Stretching zero-point energy of bromoketene

Consider the 4 bonds of bromoketene (SMILES O=C=CBr), leaving out all other motion: 1 is C–Br (1.899 Å, a = 1.61 Å⁻¹); 2 is C–C (1.320 Å, a = 1.95 Å⁻¹); 3 is C–O (1.164 Å, a = 2.3 Å⁻¹); 4 is C–H (1.089 Å, a = 1.91 Å⁻¹). With Δrᵢ a bond's extension and aᵢ its Morse parameter, let xᵢ = aᵢΔrᵢ ∈ ℝ, pᵢ = −i∂/∂xᵢ and yᵢ = 1 − exp(−xᵢ). Wilson's kinetic matrix and B3LYP/def2-SVP force constants, rounded and without couplings under 0.4%, give symmetric matrices g and f. In cm⁻¹, H = p·gp + y·fy, with

p·gp = 4.195p₁² + 10.68p₂² + 13.01p₃² + 66.15p₄² − 4.405p₁p₂ − 4.113p₁p₄ − 12.6p₂p₃ − 5.485p₂p₄,
y·fy = 31790y₁² + 65310y₂² + 79920y₃² + 39840y₄² + 4210y₁y₂ + 628.7y₁y₃ + 1069y₁y₄ + 8154y₂y₃ + 971.8y₂y₄ − 904.3y₃y₄.

Bound its lowest eigenvalue E. All claims are about this model, not about experiment.

Bounds, including any figure marked "at least", are rounded outwards (lower ones down, upper ones up); within lower bounds, ε and d·η/2 are rounded up, and the bonds' energies down. The percentages below come from the printed numbers.

Uncoupled, each bond would be a Morse oscillator with energy √(gᵢᵢfᵢᵢ) − gᵢᵢ/4, in all 364.135 + 832.501 + 1016.433 + 1606.859 = 3819.928. Since |2gᵢⱼpᵢpⱼ| ≤ ε(gᵢᵢpᵢ² + gⱼⱼpⱼ²) for ε = |gᵢⱼ|/√(gᵢᵢgⱼⱼ), and likewise for f, paying for the cross terms leaves the shares (0.546, 0.031, 0.465, 0.772) of the gᵢᵢ and (0.93, 0.886, 0.927, 0.965) of the fᵢᵢ. So E ≥ 259.65 + 138.32 + 667.96 + 1388.42 = 2454.35, and with one quantum in bond 2 the next level is at least 2730.52.

Completing a square with any vector field F(x) gives p·gp ≥ div F − F·g⁻¹F. Take F = N(y − η) for a matrix N with diagonal d, so that div F = Σdᵢ(1 − yᵢ), and put η = f⁻¹d/2. What remains is a quadratic form, and

E ≥ tr N − d·η/2 whenever f − Nᵀg⁻¹N ⪰ 0.

For N = diag(202.3, 406.1, 667, 1468.2) that matrix has the pivots 19900, 37600, 18600, 2.36, and E ≥ 2743.6 − 15.70. The choice N = √(gf) makes the matrix vanish. Its trace is half the sum of the harmonic frequencies 646.1, 1286.1, 2263.6, 3250.7, which before their rounding is at least 3723.21. It has d = (346.18, 776.15, 979.47, 1621.42) and η = (0.00470, 0.00527, 0.00596, 0.0203), whose unrounded values give d·η/2 ≤ 22.23.

From above, take the product of exp(−bᵢ(1 − mᵢ)xᵢ + bᵢyᵢ), with b = (87.05, 78.2, 78.38, 24.54) and means ⟨y⟩ = m = (0.00496, 0.0057, 0.00618, 0.0203). Its energy is 1898.78 (kinetic) + 1898.82 (variances) + 22.91 (m·fm). Ritz's method multiplies it by polynomials in y. Each distance below is to the best opposite bound, 3700.98 or 3701.30, relative to the anharmonic correction 22.23.

method | bound | distance | time
N diagonal | ≥ 2727.90 | 4380% | 20 ms
N on bonds that meet (12 entries) | ≥ 3664.9 | 164% | 30 ms
N full (16 entries) | ≥ 3700.98 | 1.4% | 7 ms
degree 0 (1 function) | ≤ 3820.6 | 538% | 30 ms
degree 2 (15 functions) | ≤ 3711.9 | 49% | 30 ms
degree 4 (70 functions) | ≤ 3702.4 | 6.4% | 40 ms
degree 6 (210 functions) | ≤ 3701.42 | 2.0% | 50 ms
degree 8 (495 functions) | ≤ 3701.31 | 1.5% | 40 ms
degree 12 (1820 functions) | ≤ 3701.30 | 1.4% | 70 ms

Temple's inequality cannot start, since 2730.52 is 971 below the trial energy. So 3700.98 ≤ E ≤ 3701.30 for bromoketene, and the uncoupled value is too high by at least 110.

Forcing some entries of N to zero, and maximizing its trace again, shows what the 5 kinds of pair with the largest |NᵢⱼNⱼᵢ| are worth; the loss is the fall in the lower bound. Couplings are relative to the geometric mean of the diagonal, and the correlation of the y's is the Ritz state's.

pairs | bonds | in g | in f | correlation | loss
(2,3) | C–C, C–O | −0.534 | 0.056 | −0.316 | 460
(1,2) | C–Br, C–C | −0.329 | 0.046 | −0.198 | 170
(2,4) | C–C, C–H | −0.103 | 0.010 | −0.057 | 65
(1,4) | C–Br, C–H | −0.123 | 0.015 | −0.058 | 83
(1,3) | C–Br, C–O | 0 | 0.006 | −0.028 | 30

For other masses, recalculate the full N, and the Ritz value at degree 12 with b and m adapted to the new g. A deuteron on bond 4 makes g₄₄ = 35.66 and 3270.92 ≤ E ≤ 3271.24.

Gaps and ratios use the printed bounds unless stated. Intermediate decimals and uncertified values are each rounded from full precision. The final lower bound is that of the full N, kept to eight decimals.